Sturm sequences for 15 bosons that pair into molecules

Atoms a and molecules b are bosons with a†a + 2b†b = 15, and H = Ub†²b² + δb†b + g(b†a² + h.c.). Enclose the two lowest levels E₀ and E₁ for
  (a) U = 3, δ = −1, g = 1
  (b) U = 2, δ = 1, g = 1
  (c) U = 1, δ = −3, g = 2

Bounds are rounded outwards (lower ones down, upper ones up), and square roots are rounded up. Percentages come from the rounded numbers as printed, and are rounded up.

(a) In the states with k molecules, for k = 0 to 7, H is tridiagonal, and the squared element from k to k + 1 is cₖ = g²(k + 1)(15 − 2k)(14 − 2k). The diagonal is d = (0, −1, 4, 15, 32, 55, 84, 119), and c = (210, 312, 330, 288, 210, 120, 42). With √c ≤ (14.5, 17.7, 18.2, 17, 14.5, 11, 6.5), Gershgorin gives E₀ ≥ −33.2. Gaussian elimination writes H − E as a sum of squares, weighted by the pivots q₀ = d₀ − E and qₖ₊₁ = dₖ₊₁ − E − cₖ/qₖ. By Sylvester's law of inertia, as many are negative as there are levels below E. They are exact fractions, shown rounded:
E | pivots (rounded) | levels below E
−25.2 | 25.20, 15.87, 9.54, 5.59, 5.72, 43.51, 106.44, 143.81 | 0
−25.1 | 25.10, 15.73, 9.27, 4.50, −6.90, 110.53, 108.01, 143.71 | 1
−7 | 7.00, −24.00, 24.00, 8.25, 4.09, 10.67, 79.75, 125.47 | 1
−6.9 | 6.90, −24.53, 23.62, 7.93, 2.57, −19.89, 96.93, 125.47 | 2
So −25.2 < E₀ < −25.1 and −7 < E₁ < −6.9. E₁ − E₀ is 18.2 to within 0.6%.

(b) The diagonal is d = (0, 1, 6, 15, 28, 45, 66, 91), and c = (210, 312, 330, 288, 210, 120, 42). With √c ≤ (14.5, 17.7, 18.2, 17, 14.5, 11, 6.5), Gershgorin gives E₀ ≥ −31.2.
E | pivots (rounded) | levels below E
−23.8 | 23.80, 15.98, 10.27, 6.67, 8.63, 44.47, 87.10, 114.32 | 0
−23.7 | 23.70, 15.84, 10.00, 5.71, 1.23, −101.39, 90.88, 114.24 | 1
−6.9 | 6.90, −22.53, 26.75, 9.56, 4.78, 7.96, 57.82, 97.17 | 1
−6.8 | 6.80, −23.08, 26.32, 9.26, 3.70, −4.95, 97.02, 97.37 | 2
So −23.8 < E₀ < −23.7 and −6.9 < E₁ < −6.8. E₁ − E₀ is 16.9 to within 0.6%.

(c) The diagonal is d = (0, −3, −4, −3, 0, 5, 12, 21), and c = (840, 1248, 1320, 1152, 840, 480, 168). With √c ≤ (29, 35.4, 36.4, 34, 29, 22, 13), Gershgorin gives E₀ ≥ −75.8.
E | pivots (rounded) | levels below E
−64.2 | 64.20, 48.12, 34.26, 22.67, 13.39, 6.48, 2.13, 6.50 | 0
−64.1 | 64.10, 48.00, 34.10, 22.39, 12.64, 2.66, −104.42, 86.71 | 1
−40.2 | 40.20, 16.30, −40.34, 69.92, 23.72, 9.79, 3.18, 8.42 | 1
−40.1 | 40.10, 16.15, −41.16, 69.17, 23.44, 9.27, 0.32, −456.30 | 2
So −64.2 < E₀ < −64.1 and −40.2 < E₁ < −40.1. E₁ − E₀ is 24 to within 0.5%.